Is there a complete gap above band 3 of a hexagonal lattice with plane group p31m?

An atom in the infinite continuum has H = −∇² + V with

V = 0.8 [cos x + cos y + cos(x − y)] + 0.5 [sin(2x − y) − sin(x − 2y) − sin(x + y)] − 0.4 [cos 2x + cos 2y + cos(2x − 2y)].

The coordinates are the phases bᵢ·r of the cell's reciprocal basis, so ∇² = ∂x² + ∂x∂y + ∂y², with energies in units of ħ²b₁²/2m. Reciprocal vectors G = (h, j) have integer entries, and |G|² = h² + hj + j². Bound Δ = min E₄(k) − max E₃(k), over the whole Brillouin zone of the primitive cell.

Bounds are rounded outwards (lower ones down, upper ones up), and squared distances are rounded up. Percentages and bounds on Δ come from the printed numbers, unless marked “before rounding” or “by slope”.

Term by term V ≥ −(0.8×3 + 0.5×3 + 0.4×3) = −5.1, and subdividing the cell proves V ≥ v = −2.39. Treated as separate oscillators (uncertified), the wells give Δ ≈ 2.3.

well at (in units of π) | per primitive cell | V | curvatures κ | quanta √(2κ) | lowest level
(0, 0.88) | 3 | −2.38 | 2.58, 4.17 | 2.27, 2.89 | 0.20
(0, 0) | 1 | 1.20 | 1.20, 1.20 | 1.55, 1.55 | 2.75

Symmetry and time reversal leave 1/12 of the zone, a triangle with corners Γ = (0, 0), M = (1/2, 0) and K = (1/3, 1/3), where |k|² ≤ 1/3. Plane waves up to a cutoff give upper bounds. On the rest H(k) ≥ d(G) = (|G| − |k|max)² − 2.39. If every d exceeds 1, subtracting Σ V|G⟩⟨G|V/(d − 1) over them (Schur) gives a lower matrix, whose levels below 1 are lower bounds at every k. Where a coarse search puts the edges, the two matrices give:

G² up to | waves | least d | E₃ at Γ | E₄ at Γ
3 | 13 | (√4 − 0.577)² − 2.39 ≈ −0.4 | ≤ 0.039, no lower bound | ≤ 0.401, no lower bound
4 | 19 | (√7 − 0.577)² − 2.39 ≈ 1.9 | [−0.400, −0.022] | [0.149, 0.361]
13 | 55 | (√16 − 0.577)² − 2.39 ≈ 9.3 | [−0.07652, −0.07598] | [0.32589, 0.32601]
27 | 97 | (√28 − 0.577)² − 2.39 ≈ 19.8 | [−0.076275, −0.076272] | [0.325933, 0.325935]

With 97 waves, the symmetry points and corners show that Δ ≤ 0.326 + 0.077 = 0.403:

k | levels for V = 0 | lower bands, roughly | E₃ | E₄
Γ | 0, 1 (×6) | −0.66, −0.08 | [−0.077, −0.076] | [0.325, 0.326]
M | 1/4 (×2), 3/4 (×2) | −0.54, −0.39 | [−0.092, −0.091] | [0.735, 0.736]
K | 1/3 (×3), 4/3 (×3) | −0.47, −0.47 | [−0.103, −0.102] | [0.948, 0.949]

In between, use that H(k) − |k|² is affine in k. Cut the domain into six cells and freeze the three lowest states of each centre. Their top Ritz value is at least E₃ and convex in k, so the corners prove E₃ ≤ −0.045:

corners | top Ritz value there
Γ, (1/8, 0), (1/12, 1/12) | −0.045, −0.073, −0.072
(1/12, 1/12), (1/4, 0), (1/6, 1/6) | −0.068, −0.063, −0.075
(1/8, 0), (1/4, 0), (1/12, 1/12) | −0.074, −0.074, −0.065
(1/6, 1/6), (1/3, 1/12), K | −0.067, −0.069, −0.063
(1/4, 0), M, (1/6, 1/6) | −0.070, −0.058, −0.050
(1/3, 1/12), M, K | −0.079, −0.053, −0.046

For E₄, cut the domain afresh, and in each cell add to the lower matrix a large multiple of the projector on the centre's three lowest states. That has rank three, so the least eigenvalue μ is still at most E₄. For any point c, μ − |k − c|² is concave in k, so its least value at the corners bounds the whole cell. With rounded entries this gives E₄ ≥ 0.310:

corners | μ there | c | squared distance to c | least difference
Γ, (1/8, 0), (1/24, 1/24) | 0.310, 0.382, 0.348 | Γ | 0, 0.016, 0.006 | 0.310
(1/24, 1/24), (1/8, 0), (1/12, 1/12) | 0.345, 0.387, 0.408 | (1/24, 1/24) | 0, 0.006, 0.006 | 0.345
(1/12, 1/12), (1/4, 0), (1/6, 1/6) | 0.404, 0.515, 0.575 | (1/12, 1/12) | 0, 0.021, 0.021 | 0.404
(1/8, 0), (1/4, 0), (1/12, 1/12) | 0.389, 0.525, 0.401 | (1/8, 0) | 0, 0.016, 0.006 | 0.389
(1/6, 1/6), M, K | 0.573, 0.685, 0.911 | (1/6, 1/6) | 0, 0.084, 0.084 | 0.573
(1/4, 0), M, (1/6, 1/6) | 0.526, 0.727, 0.555 | (1/4, 0) | 0, 0.063, 0.021 | 0.526

Conversely, E₃ ≥ −0.076275 at Γ and E₄ ≤ 0.325935 there too, so Δ ≤ 0.402210. The slack is the distance to that, as a share of its size. Now bisect the worst cell repeatedly, each half keeping its parent's bound if that is better. Here the corner values and distances aren't rounded. For comparison, the last column uses only that √(E + 2.39) has slope at most 1 in k, with at least as many cells.

cells | max E₃ ≤ | min E₄ ≥ | Δ ≥ | slack | time | Δ ≥, by slope
1 + 1 | 0.094 | 0.216 | 0.122 | 70% | 16 ms | −1.520
6 + 6 | −0.045 | 0.310 | 0.355 | 12% | 0.1 s | −0.356
24 + 24 | −0.0728 | 0.3259 | 0.3987 | 0.87% | 0.4 s | 0.092
100 + 24 | −0.076253 | 0.325933 | 0.402186 | 0.0060% | 0.9 s | 0.275

So 0.402186 ≤ Δ ≤ 0.402210, and the gap is complete. Before rounding, the cutoff's uncertainty in the two levels behind the upper bound makes up 13% of this interval. Discarding the cells whose bounds rule them out puts the maximum within 0.024 of Γ and the minimum within 0.00057 of Γ, up to symmetry. The oscillator estimate is about 5.7 times the gap.

The same proof at other depths gives:

V scaled by | max E₃ | min E₄ | Δ
0.25 | [0.788, 0.789] | [0.833, 0.834] | [0.044, 0.046]
0.5 | [0.531, 0.532] | [0.679, 0.680] | [0.147, 0.149]
0.75 | [0.240, 0.241] | [0.506, 0.507] | [0.265, 0.267]
1 | [−0.076275, −0.076253] | [0.325933, 0.325935] | [0.402186, 0.402210]